Freezing one spin at a time: a lower bound for a 12-site piece of the square lattice in the Hubbard model

The sites, with one orbital each, lie on a square grid:

 1   2
 3   4   5   6   7
     8   9  10  11
        12

The 15 nearest-neighbour bonds are 1–2, 3–4–5–6–7, 8–9–10–11, 1–3, 2–4, 4–8, 5–9, 6–10, 7–11 and 9–12. The Hamiltonian is H = −Σ tᵢⱼhᵢⱼ + U Σ nᵢ↑nᵢ↓, where hᵢⱼ = Σσ (c†ᵢσ cⱼσ + h.c.) hops along a bond. The hopping tᵢⱼ is 0.3 on 10–11, and 1 on the other bonds, with U = 1.

We bound E₀, the lowest energy of this finite lattice model with eight electrons, from below using only 12×12 matrices.

Bounds are rounded outwards (lower ones down, upper ones up), unless marked “about”. Gaps and percentages come from the printed numbers.

The one-electron levels are ±2.735, ±1.984, ±1.419, ±0.636, ±0.506 and 0 (twice), so eight free electrons close a shell below a gap of 0.130. Minimizing the one-body part and the interaction separately gives about −13.55. From above, the best determinant found, with Sᶻ = 1, gives −12.135 and a Lanczos vector of spin 0 over 245,025 determinants gives E₀ ≤ −12.282, a correlation energy of 0.147.

Every multiplet has a state with four electrons of each spin. Write H = H↑ + H↓, where H↑ has the up spins' one-body terms and half of the interaction. The down electrons don't move in H↑ (a Falicov–Kimball model), so its minimum is found by freezing them on four sites, raising those by 0.5, and filling the lowest four levels. H↓ has the same minimum. There are 495 patterns, in 375 symmetry classes, and all were bounded in interval arithmetic in 0.02 s. These are the lowest eight and the highest two. A bond is cut if just one of its ends holds a frozen electron.

frozen on | equivalent patterns | bonds cut | moving electrons there | energy ≥
{2, 8, 10, 11} | 2 | 7 | 0.66 | −6.3831
{2, 8, 11, 12} | 2 | 7 | 0.64 | −6.3768
{2, 3, 8, 11} | 1 | 8 | 0.72 | −6.3675
{2, 3, 8, 10} | 1 | 9 | 0.71 | −6.3643
{2, 5, 11, 12} | 2 | 8 | 0.64 | −6.3607
{2, 3, 11, 12} | 1 | 7 | 0.71 | −6.3528
{2, 3, 10, 11} | 1 | 7 | 0.74 | −6.3527
{2, 5, 10, 11} | 2 | 8 | 0.68 | −6.3501
{4, 6, 7, 9} | 1 | 11 | 1.41 | −5.9976
{1, 4, 6, 9} | 1 | 13 | 1.34 | −5.9910

With {2, 8, 10, 11} frozen, the filled levels are −2.633, −1.859, −1.316 and −0.576, and the next is −0.248. Before rounding, the filled levels add up to the table's first energy, so E₀ ≥ 2×(−6.3831) = −12.7662. That closes 62% of the distance from −13.55 to the upper bound and leaves 329% of the correlation energy.

Nothing yet makes the frozen and the moving electrons share one density, as the two spins do at Sᶻ = 0 in any multiplet. Adding Σ wᵢ(nᵢ↑ − nᵢ↓) to H↑ and subtracting it from H↓ leaves H unchanged, and keeps the halves mirror images. A moving electron now pays wᵢ and a frozen one −wᵢ. The table gives mean densities per spin and site for the pattern above, each rounded on its own, and tuned values of w, with w₁ = 0.

equivalent sites | frozen | moving | trial state | w
1 | 0 | 0.49 | 0.41 | 0
2, 3 | 1/2 | 0.23 | 0.26 | −0.05
4 | 0 | 0.49 | 0.43 | 0.04
5 | 0 | 0.38 | 0.35 | −0.04
6 | 0 | 0.40 | 0.36 | 0.02
7 | 0 | 0.40 | 0.35 | 0.01
8 | 1 | 0.15 | 0.24 | −0.07
9 | 0 | 0.52 | 0.46 | 0.05
10 | 1 | 0.18 | 0.28 | −0.08
11 | 1 | 0.15 | 0.24 | −0.08
12 | 0 | 0.37 | 0.34 | −0.07

lowest patterns now | bonds cut | filled levels' sum ≥ | Σw over the pattern | energy ≥
{1, 2, 4, 9} | 8 | −6.1844 | 0.04 | −6.2244
{1, 2, 4, 8} | 4 | −6.3039 | −0.08 | −6.2239
{2, 5, 6, 9} | 8 | −6.2437 | −0.02 | −6.2237
{1, 2, 4, 10} | 7 | −6.3125 | −0.09 | −6.2225
{5, 6, 9, 12} | 5 | −6.2622 | −0.04 | −6.2222
{2, 4, 6, 8} | 7 | −6.2813 | −0.06 | −6.2213

So E₀ ≥ 2×(−6.2244) = −12.4488, and the gap shrinks by 66%, to 113% of the correlation energy. For other U and electron numbers N the same steps give:

U | N | a lowest pattern at w = 0 | bonds cut | E₀ ≥ | with tuned w | E₀ ≤ (determinant)
−4 | 8 | {1, 4, 6, 9} | 13 | −23.770 | −23.088 | −21.653
0.5 | 8 | {2, 8, 10, 11} | 7 | −13.123 | −12.926 | −12.828
2 | 8 | {2, 8, 11, 12} | 7 | −12.220 | −11.701 | −10.895
4 | 8 | {2, 8, 11, 12} | 7 | −11.549 | −10.762 | −8.845
8 | 8 | {2, 7, 11, 12} | 5 | −10.930 | −9.939 | −7.182
16 | 8 | {2, 7, 11, 12} | 5 | −10.578 | −9.474 | −6.773
1 | 2 | {11} | 2 | −5.466 | −5.368 | −5.339
1 | 4 | {11, 12} | 3 | −9.374 | −9.107 | −9.033
1 | 6 | {10, 11, 12} | 4 | −11.873 | −11.579 | −11.450
1 | 10 | {2, 3, 8, 10, 12} | 10 | −13.163 | −12.688 | −12.385
1 | 12 | {2, 3, 4, 6, 9, 11} | 13 | −12.318 | −12.318 | −11.787
1 | 14 | {1, 4, 5, 6, 7, 9, 11} | 10 | −11.163 | −10.688 | −10.385